Bounds on the lowest ²Σ⁺ and ⁴Σ⁺ levels of LiHe₂H⁵⁺ (line with spacings R, 2R and R, R = 1.25 bohr)

Three electrons move in the continuum around fixed nuclei: He(1), Li, He(2) and H lie on a line in that order, with spacings R, 2R and R, where R = 1.25. In atomic units Ĥ = h₁ + h₂ + h₃ + 1/r₁₂ + 1/r₁₃ + 1/r₂₃, with h = −∇²/2 − 2/r_He(1) − 3/r_Li − 2/r_He(2) − 1/r_H. Energies omit the nuclear repulsion, 2/1.25 + 6/1.25 + 6/2.5 + 3/3.75 + 4/3.75 + 2/5 ≈ 11.067. The point group is C∞v, of whose rotations about the z axis only multiples of 45° are used to sort the states. In each of the sectors ²Σ⁺ (totally symmetric) and ⁴Σ⁺, the levels are E₀ ≤ E₁ ≤ …, with each multiplet counted once. Enclose E₀.

Bounds are rounded outwards (lower ones and ρ down, upper ones up). Percentage gaps come from the printed numbers.

The simplest bound unites the centres. With the hydrogen-like g_A = −∇²/2 − 8/r_A, h = (1/4)g_He(1) + (3/8)g_Li + (1/4)g_He(2) + (1/8)g_H, so dropping the repulsion and filling each g's shells gives at least −72 for doublets (1s² 2s) and −48 for quartets (1s 2s 2p). The states of h below −1.82 are counted by the eigenvalues above 1 of its Birman–Schwinger kernel. Expanding that in 1540 Sturmians, with a bound on the rest, shows that eigenvalue number 19 is at most 0.966, so there are only 18: 8×σ + 4×π + δ. Gaussian orbitals |i⟩ approximate those, and 5×σ + 3×π more allow for correlation. Bounds on their residuals prove h ≥ Σ eᵢ|i⟩⟨i| − 1.82(1 − P), where P projects on all 29. These are the main ones used below, with their radius about the centre of charge, their mean inverse distance from each kind of centre (which shows where they sit) and their e:

orbital | √⟨r²⟩ | ⟨1/r_He(1)⟩ | ⟨1/r_Li⟩ | ⟨1/r_He(2)⟩ | ⟨1/r_H⟩ | e
1σ | 1.05 | 0.88 | 2.93 | 0.39 | 0.26 | −7.214
2σ | 1.99 | 2.06 | 1.02 | 0.32 | 0.22 | −4.828
3σ | 1.90 | 0.32 | 0.43 | 1.97 | 0.80 | −4.533
1π | 1.69 | 0.69 | 0.92 | 0.37 | 0.25 | −3.352
4σ | 1.7 | 0.45 | 0.84 | 0.67 | 0.51 | −3.248
5σ | 2.5 | 0.46 | 0.52 | 0.60 | 0.73 | −2.665
1δ | 2.4 | 0.44 | 0.52 | 0.34 | 0.26 | −2.124

Without repulsion a configuration has its bare energy, the sum of its e. Bazley's projection restores part of the repulsion: by Cauchy–Schwarz, 1/r₁₂ is at least the operator that is (Q r₁₂ Q)⁻¹ on a set Q of orbital pairs and 0 elsewhere. One use of it is to split Ĥ into pairs, as half the sum of hᵢ + hⱼ + 2/rᵢⱼ. Each term is then above −10.983 (³Σ⁺) as a triplet and −11.576 (¹Σ⁺) as a singlet. That gives (3/4)(−10.983 − 11.576) ≥ −16.920 for doublets, which have on average 3/2 pairs of each kind, and (3/2)(−10.983) ≥ −16.475 for quartets, whose three pairs are all triplets. With the three projected repulsions kept together, a state with an electron outside P is only known to lie above the other two electrons' bound plus that electron's −1.82. That is a ceiling on the bounds, at −12.899 − 1.82 = −14.719 for doublets and −11.374 − 1.82 = −13.194 for quartets. With all pairs in Q, the sectors with the lowest bounds are:

sector | lowest configuration | bare | configurations | E₀ ≥
²Σ⁺ | (1σ)² 2σ | −7.214 − 7.214 − 4.828 = −19.256 | 1427 | −16.678
²Π | (1σ)² 1π | −7.214 − 7.214 − 3.352 = −17.780 | 1722 | −14.883
²Δ | (1σ)² 1δ | −7.214 − 7.214 − 2.124 = −16.552 | 905 | ceiling
⁴Σ⁺ | 1σ 2σ 3σ | −7.214 − 4.828 − 4.533 = −16.575 | 580 | −15.125
⁴Π | 1σ 2σ 1π | −7.214 − 4.828 − 3.352 = −15.394 | 791 | −13.637
⁴Δ | 1σ 2σ 1δ | −7.214 − 4.828 − 2.124 = −14.166 | 400 | ceiling
⁴Σ⁻ | 1σ (1π)² | −7.214 − 3.352 − 3.352 = −13.918 | 398 | ceiling

The next bare energies in ²Σ⁺ are (1σ)² 3σ at −18.961, (1σ)² 4σ at −17.676 and (1σ)² 5σ at −17.093. The next bare energies in ⁴Σ⁺ are 1σ 2σ 4σ at −15.290, 1σ 3σ 4σ at −14.995 and 1σ 2σ 5σ at −14.707. With Q limited to pairs of the lowest orbitals (34 s in all), the ceiling and the first two levels' bounds are:

orbitals | ²Σ⁺ ceiling | E₀ ≥ | E₁ ≥ | ⁴Σ⁺ ceiling | E₀ ≥ | E₁ ≥
2 | −14.892 | −17.606 | −16.416 | −13.568 | −15.877 | −14.997
3 | −14.888 | −16.865 | −16.377 | −13.214 | −15.209 | −14.643
5 | −14.881 | −16.858 | −16.370 | −13.214 | −15.209 | −14.643
7 | −14.847 | −16.810 | −16.331 | −13.204 | −15.187 | −13.811
11 | −14.843 | −16.804 | −16.296 | −13.200 | −15.168 | −13.656
18 | −14.828 | −16.788 | −16.274 | −13.199 | −15.164 | −13.645
24 | −14.815 | −16.774 | −16.247 | −13.198 | −15.155 | −13.635
29 | −14.719 | −16.678 | −16.095 | −13.194 | −15.125 | −13.595

For a normalized ψ of K symmetrized correlated Gaussians, λ = ⟨Ĥ⟩ is an upper bound and r = (Ĥ − λ)ψ is the residual. If λ < ρ ≤ E₁, then (Ĥ − E₀)(Ĥ − ρ) ≥ 0, which gives Temple's E₀ ≥ λ − ‖r‖²/(ρ − λ). Even with half its kinetic energy, h is certified to stay above −14.1. So with T the electrons' kinetic energy and any s > 0, Ĥ + c ≥ (T + s)/2 for c = 42.3 + s/2. Dividing the product by Ĥ + c discounts the residual's short wavelengths, and gives the weighted bound E₀ ≥ λ − μ(ρ + c)/(ρ − λ) for a certified μ ≥ 2⟨r|(T + s)⁻¹|r⟩. Both norms are rounded up far enough to cover the rounding of λ.

²Σ⁺ has ρ = −16.095, s = 10 and c = 47.3:

K | λ | ‖r‖² | μ | Temple's bound | weighted bound | seconds
4 | −16.259 | 30.5 | 0.309 | −202.3 | −75.054 | 0.3
8 | −16.419 | 25.4 | 0.184 | −94.9 | −34.141 | 0.8
16 | −16.503 | 18.6 | 0.0781 | −62.1 | −22.477 | 1.7
32 | −16.536 | 11.5 | 0.0262 | −42.7 | −18.390 | 4.8
64 | −16.547 | 6.26 | 0.00751 | −30.4 | −17.066 | 14
128 | −16.550 | 3.68 | 0.00192 | −24.64 | −16.682 | 47
256 | −16.5516 | 1.86 | 0.000438 | −20.63 | −16.5816 | 190

In the last row ρ − λ = 0.4566, so the weighted bound subtracts 0.000438·31.205/0.4566 ≤ 0.0300.

⁴Σ⁺ has ρ = −13.595, s = 10 and c = 47.3:

K | λ | ‖r‖² | μ | Temple's bound | weighted bound | seconds
4 | −14.797 | 34.2 | 0.462 | −43.3 | −27.752 | 0.3
8 | −14.967 | 23.7 | 0.169 | −32.3 | −19.119 | 0.7
16 | −15.058 | 18.1 | 0.0812 | −27.5 | −16.929 | 1.5
32 | −15.092 | 11.0 | 0.0272 | −22.45 | −15.705 | 4.2
64 | −15.103 | 6.42 | 0.00731 | −19.37 | −15.267 | 14
128 | −15.1068 | 3.13 | 0.00170 | −17.18 | −15.1448 | 45
256 | −15.10749 | 1.66 | 0.000356 | −16.21 | −15.11543 | 170

In the last row ρ − λ = 1.51249, so the weighted bound subtracts 0.000356·33.705/1.51249 ≤ 0.00794.

Here are the lower bounds together. In brackets is each one's gap to the best upper bound, relative to the ionization energy (the ion's ground energy, from a separate trial function, less this level's upper bound: −12.774 + 16.551 = 3.777 for ²Σ⁺) and the mean electron repulsion (1.430 for ⁴Σ⁺).

method | ²Σ⁺ | ⁴Σ⁺
united centres | −72 (1468%) | −48 (2300%)
bare | −19.256 (72%) | −16.575 (103%)
pairs | −16.920 (9.8%) | −16.475 (96%)
Bazley, 29 orbitals | −16.678 (3.3%) | −15.125 (1.2%)
Temple | −20.63 (108%) | −16.21 (77%)
weighted | −16.5816 (0.79%) | −15.11543 (0.56%)
E₀ ∈ | [−16.5816, −16.5516] | [−15.11543, −15.10749]

⁴Σ⁺ − ²Σ⁺ is in [1.43617, 1.47411], and the first row whose bound on ⁴Σ⁺ proves that order is "pairs". Adding at least 11.066 for the centres puts ²Σ⁺ above −5.516, at least 3.706 above separated ground-state Li⁺ + He⁺ + He²⁺ + H⁺ (at most −(3 − 5/16)² − 2 ≤ −9.222, by a screened 1s² trial function). Adding at least 11.066 for the centres puts ⁴Σ⁺ above −4.050, at least 4.450 above separated ground-state Li²⁺ + He⁺ + He⁺ + H⁺ (−9/2 − 2 − 2 = −8.5). The lowest doublet is ²Σ⁺, as the same methods give ²Π ≥ −14.883 and at least −14.719 in every other sector. The lowest quartet is ⁴Σ⁺, as the same methods give ⁴Π ≥ −13.637 and at least −13.194 in every other sector. The last trial functions have these means, which are not bounds (Σ runs over the electrons or their pairs, and equivalent centres are averaged):

state | kinetic energy | r₁₂ | Σ1/rᵢⱼ | Σ1/r_He(1) | Σ1/r_Li | Σ1/r_He(2) | Σ1/r_H
²Σ⁺ | 9.100 | 2.22 | 2.210 | 2.249 | 5.490 | 2.762 | 1.368
⁴Σ⁺ | 9.495 | 2.66 | 1.430 | 3.233 | 4.287 | 2.692 | 1.322